Cluster expansion of a lattice gas on the pyrochlore lattice: how to share the energy among clusters

The infinite pyrochlore lattice has sites (0,0,0), (1,1,0), (1,0,1), (0,1,1), repeated with periods (2,2,0), (2,0,2) and (0,2,2), with metric R² = x² + y² + z². Each site has an occupation n = 0 or 1, and H = Σ V nᵢnⱼ + Σ W nᵢnⱼnₖ + Σ Y nᵢnⱼnₖnₗ − Σ μ nᵢ, counting each pair once, with couplings labelled by symmetry class. W acts on every image of the equilateral triangle (0,0,0), (1,1,0), (1,0,1) (2 per site). Y acts on every image of the regular tetrahedron (0,0,0), (1,1,0), (1,0,1), (0,1,1) (1/2 per site).

class | R² | example | pairs per site
1 | 2 | (0,0,0) to (1,1,0) | 3
2 | 6 | (0,0,0) to (2,−1,1) | 6
3 | 8 | (0,0,0) to (−2,2,0), no site at its midpoint | 3

Bound the ground-state energy per site, E₀, for (V₁, V₂, V₃, W, Y, μ) = (3, 1, 1, −1, −1, 16), (6, −4, 6, −2, −3, 16) and (3, 1, 1, −1, −1, 13).

Lower bounds given as decimals are rounded down. Gaps come from the printed bounds.

With spatial averages θ = ⟨n⟩, P = ⟨nᵢnⱼ⟩, T = ⟨nᵢnⱼnₖ⟩ and U = ⟨nᵢnⱼnₖnₗ⟩, the energy per site is E = 3V₁P₁ + 6V₂P₂ + 3V₃P₃ + 2WT + (1/2)YU − μθ. If a cluster's energy ε averages to E over its symmetry images, then E₀ ≥ min ε. Equal shares divide each coefficient by the number of such terms in the cluster. Optimized shares, from a linear program, move weight between terms that are congruent under the lattice's symmetries. Consistent marginals also allow differences of congruent products that are not in H, which average to zero too. Every bound is checked exactly on all states. The clusters need not be nested, and a site's letter also stands for its value.

sites | cluster | terms in θ, P₁, P₂, P₃, T, U | states up to symmetry
7 | a (0,0,0), b (1,1,0), c (2,2,0), d (1,0,1), e (0,1,1), f (2,0,2), g (0,2,2) | 7, 9, 6, 3, 4, 1 | 40
8 | a (2,1,−1), b (0,0,0), c (1,1,0), d (2,2,0), e (2,−1,1), f (1,0,1), g (0,1,1), k (2,0,2) | 8, 12, 8, 2, 6, 1 | 84
10 | a (2,1,−1), b (1,2,−1), c (0,0,0), d (1,1,0), e (2,2,0), f (2,−1,1), g (1,0,1), k (0,1,1), l (1,−1,2), m (2,0,2) | 10, 18, 12, 2, 12, 3 | 312
12 | a (0,−1,−1), b (−1,0,−1), c (2,1,−1), d (1,2,−1), e (−1,−1,0), f (0,0,0), g (1,1,0), k (2,2,0), l (2,−1,1), m (1,0,1), o (1,−1,2), p (2,0,2) | 12, 21, 12, 6, 13, 3 | 752

The 7-site cluster can be checked by hand. The table below lists its states up to symmetry, with their sums of the terms in θ, P₁, P₂, P₃, T, U, and their energies.
For (3, 1, 1, −1, −1, 16), equal shares for (θ, P₁, P₂, P₃, T, U) are (−16/7, 1, 1, 1, −1/2, −1/2), which gives ε₁ ≥ −43/7. Adding (1/126)(c + f + g) − (31/63)(b + d + e) + (61/42)a − (1/3)(bc + df + eg) + (1/2)(bd + be + de) − (1/6)(ab + ad + ae), which averages to 0, gives ε₁′ ≥ −14/3.
For (6, −4, 6, −2, −3, 16), equal shares are (−16/7, 2, −4, 6, −1, −3/2), which gives ε₂ ≥ −185/14. Adding (4/7)(c + f + g) − (12/7)a − (30/7)(bc + df + eg) + (30/7)(bd + be + de) − 3bde + (abd + abe + ade), which averages to 0, gives ε₂′ ≥ −10.
For (3, 1, 1, −1, −1, 13), equal shares are (−13/7, 1, 1, 1, −1/2, −1/2), which gives ε₃ ≥ −32/7. Adding −(1/7)(c + f + g) − (79/210)(b + d + e) + (109/70)a − (1/15)(bc + df + eg) + (7/30)(bd + be + de) − (1/6)(ab + ad + ae) + (1/5)bde − (1/15)(abd + abe + ade), which averages to 0, gives ε₃′ ≥ −33/10.

abcdefg | sums of its terms | 14ε₁ | 18ε₁′ | 14ε₂ | 14ε₂′ | 14ε₃ | 30ε₃′
0000000 | 0, 0, 0, 0, 0, 0 | 0 | 0 | 0 | 0 | 0 | 0
0000001 | 1, 0, 0, 0, 0, 0 | −32 | −41 | −32 | −24 | −26 | −60
0000011 | 2, 0, 0, 1, 0, 0 | −50 | −64 | 20 | 36 | −38 | −90
0000100 | 1, 0, 0, 0, 0, 0 | −32 | −50 | −32 | −32 | −26 | −67
0000101 | 2, 1, 0, 0, 0, 0 | −50 | −79 | −36 | −88 | −38 | −99
0000110 | 2, 0, 1, 0, 0, 0 | −50 | −73 | −120 | −112 | −38 | −97
0000111 | 3, 1, 1, 1, 0, 0 | −54 | −84 | −40 | −84 | −36 | −99
0001100 | 2, 1, 0, 0, 0, 0 | −50 | −73 | −36 | 24 | −38 | −97
0001101 | 3, 2, 1, 0, 0, 0 | −54 | −84 | −96 | −88 | −36 | −99
0001111 | 4, 3, 2, 1, 0, 0 | −44 | −77 | −72 | −116 | −20 | −71
0010011 | 3, 0, 0, 3, 0, 0 | −54 | −69 | 156 | 180 | −36 | −90
0010110 | 3, 0, 2, 1, 0, 0 | −54 | −78 | −124 | −108 | −36 | −97
0010111 | 4, 1, 2, 3, 0, 0 | −44 | −71 | 40 | 4 | −20 | −69
0011100 | 3, 1, 2, 0, 0, 0 | −54 | −78 | −180 | −112 | −36 | −97
0011101 | 4, 2, 3, 1, 0, 0 | −44 | −71 | −156 | −140 | −20 | −69
0011111 | 5, 3, 4, 3, 0, 0 | −20 | −46 | −48 | −84 | 10 | −11
0101100 | 3, 3, 0, 0, 1, 0 | −61 | −78 | −26 | 112 | −43 | −99
0101101 | 4, 4, 2, 0, 1, 0 | −51 | −71 | −142 | −56 | −27 | −71
0101111 | 5, 5, 4, 1, 1, 0 | −27 | −46 | −174 | −140 | 3 | −13
0111111 | 6, 6, 6, 3, 1, 0 | 11 | −3 | −122 | −140 | 47 | 75
1000000 | 1, 0, 0, 0, 0, 0 | −32 | −15 | −32 | −56 | −26 | −9
1000001 | 2, 0, 0, 0, 0, 0 | −64 | −56 | −64 | −80 | −52 | −69
1000011 | 3, 0, 0, 1, 0, 0 | −82 | −79 | −12 | −20 | −64 | −99
1000100 | 2, 1, 0, 0, 0, 0 | −50 | −50 | −36 | −60 | −38 | −51
1000101 | 3, 2, 0, 0, 0, 0 | −68 | −79 | −40 | −116 | −50 | −83
1000110 | 3, 1, 1, 0, 0, 0 | −68 | −73 | −124 | −140 | −50 | −81
1000111 | 4, 2, 1, 1, 0, 0 | −72 | −84 | −44 | −112 | −48 | −83
1001100 | 3, 3, 0, 0, 1, 0 | −61 | −67 | −26 | 24 | −43 | −73
1001101 | 4, 4, 1, 0, 1, 0 | −65 | −78 | −86 | −88 | −41 | −75
1001111 | 5, 5, 2, 1, 1, 0 | −55 | −71 | −62 | −116 | −25 | −47
1010011 | 4, 0, 0, 3, 0, 0 | −86 | −84 | 124 | 124 | −62 | −99
1010110 | 4, 1, 2, 1, 0, 0 | −72 | −78 | −128 | −136 | −48 | −81
1010111 | 5, 2, 2, 3, 0, 0 | −62 | −71 | 36 | −24 | −32 | −53
1011100 | 4, 3, 2, 0, 1, 0 | −65 | −72 | −170 | −112 | −41 | −73
1011101 | 5, 4, 3, 1, 1, 0 | −55 | −65 | −146 | −140 | −25 | −45
1011111 | 6, 5, 4, 3, 1, 0 | −31 | −40 | −38 | −84 | 5 | 13
1101100 | 4, 6, 0, 0, 4, 1 | −79 | −84 | −37 | 119 | −55 | −99
1101101 | 5, 7, 2, 0, 4, 1 | −69 | −77 | −153 | −49 | −39 | −71
1101111 | 6, 8, 4, 1, 4, 1 | −45 | −52 | −185 | −133 | −9 | −13
1111111 | 7, 9, 6, 3, 4, 1 | −7 | −9 | −133 | −133 | 35 | 75

For (3, 1, 1, −1, −1, 16), take particles only at (0,0,0), (1,5,0), (1,0,1), (3,2,1), (2,3,1), (0,5,1), (0,2,2), (1,3,2), with periods (2,0,2), (2,4,−2), (−2,4,2) (16-site cell, space group C2/c). Its moments (θ, P₁, P₂, P₃, T, U) are (1/2, 1/6, 1/4, 1/6, 0, 0), so E₀ ≤ −9/2. The table gives a lowest state of each cluster under equal shares, and its lower bounds. Gaps, in brackets, are relative to the ordering energy (a uniformly random configuration’s energy minus this one’s), −121/32 + 9/2 = 23/32. An entry “same” repeats the bound to its left.

sites | lowest state | equal | optimized | marginals
7 | 1010011 | −43/7 (229%) | −14/3 (23%) | same
8 | 01011010 | −23/4 (174%) | −337/70 (44%) | −351/74 (34%)
10 | 0100011011 | −35/6 (186%) | −337/70 (44%) | −351/74 (34%)
12 | 011110011011 | −233/39 (205%) | −14/3 (23%) | −231/50 (17%)

So −231/50 ≤ E₀ ≤ −9/2. On 7 sites equal shares pick 1010011, which, averaged over the cluster's symmetries, gives ⟨b⟩ = 0 but ⟨c⟩ = 1, although these are congruent.

For (6, −4, 6, −2, −3, 16), take particles only where 2x + y ≡ 0, 3 mod 4 (8-site cell, space group P4₁22). Its moments are (1/2, 1/6, 1/3, 1/6, 0, 0), so E₀ ≤ −10. Gaps, in brackets, are relative to the ordering energy, −179/32 + 10 = 141/32.

sites | lowest state | equal | optimized | marginals
7 | 1101111 | −185/14 (73%) | −10 | same
8 | 01101011 | −50/3 (151%) | −283/26 (20%) | −217/20 (19%)
10 | 0111010111 | −313/15 (247%) | −283/26 (20%) | −217/20 (19%)
12 | 001111111100 | −14.277 (97%) | −10 | same

So E₀ = −10. On 7 sites equal shares pick 1101111, which gives ⟨bd⟩ = 1 but ⟨bc⟩ = 2/3. On 8 sites optimized shares still allow 00011110 (6/13), 00101011 (2/13), 00101101 (2/13), 01011010 (1/13), 01111110 (1/13) and 11011011 (1/13), which give ⟨acdf⟩ = 1/13 but ⟨abcf⟩ = 1/26.

For (3, 1, 1, −1, −1, 13), take particles only at (1,3,−2), (0,0,0), (1,1,0), (3,3,0), (0,4,0), (1,0,1), (0,1,1), (2,3,1), (1,−2,3), (3,0,3), (2,1,3), (0,3,3), (1,1,4), (0,4,4), with periods (4,0,0), (2,6,0), (2,0,6) (36-site cell, space group Cc). Its moments are (7/18, 4/27, 2/27, 7/54, 1/9, 1/9), so E₀ ≤ −19/6. Gaps, in brackets, are relative to the ordering energy, −73/32 + 19/6 = 85/96.

sites | lowest state | equal | optimized | marginals
7 | 1000011 | −32/7 (159%) | −33/10 (15%) | same
8 | 01011010 | −17/4 (122%) | −7/2 (38%) | −337/98 (31%)
10 | 0100011011 | −13/3 (132%) | −7/2 (38%) | −24/7 (30%)
12 | 010110011001 | −59/14 (118%) | −33/10 (15%) | same

So −33/10 ≤ E₀ ≤ −19/6.

The linear programs for the two largest clusters took 0.2 s on 10 sites and 0.3 s on 12 sites.